Extended Bose–Hubbard model on the triangular tube at filling 1/2

Each site of the infinite triangular tube (three legs, joined by a triangle of rungs at every step) holds any number of bosons, n = b†b. A site has 2 leg bonds and 2 rung bonds.
H = −Σ_leg K_ij − 3 Σ_rung K_ij + 2 Σ_leg n_i n_j + 6 Σ_rung n_i n_j + Σ u_i, with K_ij = b_i†b_j + h.c. and u = 15n(n − 1).
Bound e, the lowest energy per site at mean density ⟨n⟩ = 1/2.

Bounds and percentage ranges are rounded outwards (lower ends down, upper ends up). Gaps and other percentages come from the printed numbers.

Anderson's bound writes H as a sum of overlapping cluster Hamiltonians h, each at least its lowest level. Single bonds need no chemical potential here. Each h conserves N = Σ n, so small N can be diagonalized (levels at or near the minimum are rounded down, to certified floors). For the tail of large N, h is bounded by a sum of one-site floors, since ±K_ij ≤ n_i + n_j, and n_i n_j ≥ 0.
A leg bond has h = −K₁₂ + 2n₁n₂ + (1/8)(u₁ + u₂). On |1, 1⟩, |2, 0⟩ (symmetrized) it is [2, −2; −2, 15/4]. For N = 0…2 the lowest levels are 0, −1.0001, 0.692. For whole n the floor is 1.875n² − 2.875n ≥ 3n − 4.25 on each end, so h ≥ 3N − 8.5, which is at least 0.5 from N = 3 on.
A rung bond has 3 times the h of a leg bond.
So e ≥ −1.0001 − 3.0003 ≥ −4.001.

For the star of bonds around a site, let h be 0.6u − 2.38n at the centre, plus the mean of 0.09u − 0.75n − K + 2n n_centre over its 2 leg neighbours, plus the mean of 0.31u − 1.69n − 3K + 6n n_centre over its 2 rung neighbours. For N = 0…5 the lowest levels are 0, −3.963, −4.1667, −4.165, −4.003, −3.012, and none is below −1.757 from there to N = 10. For whole n the floor is 9n² − 15.38n ≥ 3n − 9.38 on the centre, 0.675n² − 1.55n ≥ 3n − 7.575 on each of 2 tips and 2.325n² − 4.67n ≥ 3n − 6.04 on each of 2 tips, so h ≥ 3N − 36.61, which is at least −3.61 from N = 11 on. The stars add up to H with u replaced by u − 4.82n, so e ≥ 2.41 − 4.1667 ≥ −1.757.

Trial states bound e from above. The best Gutzwiller product of one-site states that was found has probabilities P(0), P(1), … ≈ 0.517, 0.467, 0.016, <0.001, … with |⟨b⟩| = 0.62. From its unrounded amplitudes, on-site energy 0.495, neighbours' interaction 2 and hopping −3.04 give e ≤ −0.545. Products of clusters of 2 sites, holding 1/6 of the leg bonds and 1/3 of the rung bonds, give −0.775. Matrix-product states of bond dimension 2, 4, 8 and 12 give −1.275, −1.368, −1.402 and −1.404.

In the table, a cluster's bonds first have equal weights within a class, each with its share of its ends. Then each u, n, K_ij and n_i n_j gets its own weight. The chemical potential is optimized for every entry. Sectors up to the listed N (lower for a row's smaller clusters) are certified one by one, on symmetric states, which hold the lowest level by Perron–Frobenius. A double star is a bond and every bond that touches it. A star's rim is the bonds among its tips. 'With all neighbours' adds every adjacent site, and all bonds among them. An asterisk means that the tail's floor is reached, so a higher N could do better. Gaps from the reweighted bounds to −1.404 are relative to T = 3.25, the size of the hopping energy in the matrix-product state.
clusters | sites | N ≤ | states in the largest sector | e ≥ (equal) | e ≥ (reweighted) | gap | seconds
bonds | 2, 2 | 24 | 13 | −4.001 | −4.001 | 80% | 0.2
triangles + leg bonds | 3, 2 | 6 | 7 | −2.474 | −2.373 | 30% | 0.1
4-rings | 4 | 6 | 24 | −2.768 | −2.768 | 42% | 0.03
stars | 5 | 11 | 448 | −1.806 | −1.756 | 11% | 0.7
stars with their rims | 5 | 11 | 448 | −1.746 | −1.657 | 7.8% | 0.8
sections 2 sites long | 6 | 9 | 185 | −1.665 | −1.665 | 8.0% | 0.09
double stars | 8, 7 | 17 | 58773 | −1.702 | −1.570* | 5.1% | 44
bonds with all neighbours | 8, 7 | 17 | 88605 | −1.700 | −1.534* | 4.0% | 76
triangles with all neighbours | 9 | 16 | 62634 | −1.493 | −1.472* | 2.1% | 28

For the triangles with all neighbours, leaving the weights of n, of u or of the bonds unoptimized gives −1.472, −1.484 or −1.492. With all weights free, also making equivalent sites agree on every P(n) up to n = 4 gives −1.470. Thus −1.470 ≤ e ≤ −1.404, and the Gutzwiller bound is too high by 26% to 29% of T.

With the hopping scaled by s, using reweighted stars with their rims:
s | e ≥ | Gutzwiller e ≤ | its largest |⟨b⟩|
1/4 | 0.680 | 1.001 | <0.01
1/2 | −0.021 | 0.840 | 0.54
3/4 | −0.816 | 0.188 | 0.59
5/4 | −2.530 | −1.328 | 0.63
3/2 | −3.426 | −2.150 | 0.65
2 | −5.267 | −3.876 | 0.67
As e is concave in s, the true hopping energy at s = 1 is at least (−5.267 + 1.404)/1 = −3.863 and at most (−1.404 − 0.68)/0.75 < −2.778.